Stability against breakup of charges (+3, +3, −2, −4) of masses (2, 1, 1, 1)

Four point charges move in continuous three-dimensional space, with H = Σ pᵢ²/2mᵢ + Σᵢ<ⱼ qᵢqⱼ/rᵢⱼ and ħ = 1. Particles 1 to 4 have charges +3, +3, −2, −4 and masses 2, 1, 1, 1. E is the bottom of the spectrum, at zero total momentum. Labels such as 13 name groups of particles. Is there a bound state, and by how much?

All bounds are rounded outwards (lower ones down, upper ones up). Percentages come from the printed numbers and, except the first trial function's, are rounded down.

By the HVZ theorem the continuum starts at the lowest breakup into two fragments. A trial energy proves binding only against lower bounds on those. A fragment with no attraction counts as 0, and a pair with attraction −g/r and ν = 1/mᵢ + 1/mⱼ has −g²/(2ν). Triples are bounded below by a verified local energy (Barta) or by their pairs. Upper bounds come from Gaussians or from their own breakups. Rounded outwards:
13: g = 6, ν = 1.5, energy −12
14: g = 12, ν = 1.5, energy −48
23: g = 6, ν = 2, energy −9
24: g = 12, ν = 2, energy −36
123: [−12.025, −12.000], not shown to be below its pair 13
124: [−53.808, −53.645], at least 11% below its pair 14
134: [−48.078, −48.000], not shown to be below its pair 14
234: [−36.055, −36.000], not shown to be below its pair 24

The breakups are:
fragments | their charges | energy
14 + 23 | −1, +1 | −57
124 + 3 | +2, −2 | [−53.808, −53.645]
13 + 24 | +1, −1 | −48
134 + 2 | −3, +3 | [−48.078, −48.000]
234 + 1 | −3, +3 | [−36.055, −36.000]
123 + 4 | +4, −4 | [−12.025, −12.000]
12 + 34 | +6, −6 | 0
The lowest is 14 + 23. If the lowest breakup has oppositely charged fragments, their 1/r tail binds them. Here every breakup is of that type. So the system is bound whatever a trial function gives.

A first trial function is exp(−Σ aᵢⱼrᵢⱼ²), with a₁₃ = 0.16, a₁₄ = 18, a₂₃ = 2.5, a₂₄ = 0.18 and the rest zero. Its kinetic energy is (3/2)Σaν ≈ (3/2)(0.16 × 1.5 + 18 × 1.5 + 2.5 × 2 + 0.18 × 2) ≈ 48.9. Each ⟨1/r⟩ is √(8/(πΩ)), where Ω is the pair's resistance in a network of conductances aᵢⱼ: Ω₁₂ = 3.043, Ω₁₃ = 3.064, Ω₁₄ = 0.05530, Ω₂₃ = 0.3870, Ω₂₄ = 3.038, Ω₃₄ = 3.063. The potential energy is 9 × 0.9148 − 6 × 0.9116 − 12 × 6.786 − 6 × 2.565 − 12 × 0.9155 + 8 × 0.9118 ≈ −97.8. The total, about −48.9, is 14% short of −57.000.

Sums of such Gaussians, with every aᵢⱼ locally optimized as a random search adds terms, under a growing cap on their widths, give in ball arithmetic the upper bounds U. Margins are relative, and rounded down.
Gaussians | U | margin below −57.000 | seconds
1 | −48.8 | −14.4% | 0.02
3 | −55.7 | −2.29% | 0.08
8 | −58.3 | 2.28% | 0.2
20 | −59.586 | 4.53% | 0.8
60 | −59.902 | 5.09% | 2.2
200 | −59.938 | 5.15% | 9.2
With one Gaussian, this search's gain over the function above is lost in the rounding.

U first passes −57.000 with eight Gaussians. The system is bound, by at least 2.93. A separate splitting of H into triples gives E ≥ −63.56, so the binding energy is at most 6.56.

In the last trial state (⟨1/r⟩ is rounded so as to raise the energy, and ⟨r⟩ is uncertified):
pairs | qᵢqⱼ | ⟨1/r⟩ | ⟨r⟩ | ⟨r⟩ of the pair alone
12 | +9 | 2.7239 | 0.497 | –
13 | −6 | 2.3018 | 0.624 | 0.375
14 | −12 | 7.2861 | 0.214 | 0.188
23 | −6 | 2.7213 | 0.543 | 0.500
24 | −12 | 3.6033 | 0.457 | 0.250
34 | +8 | 2.0528 | 0.644 | –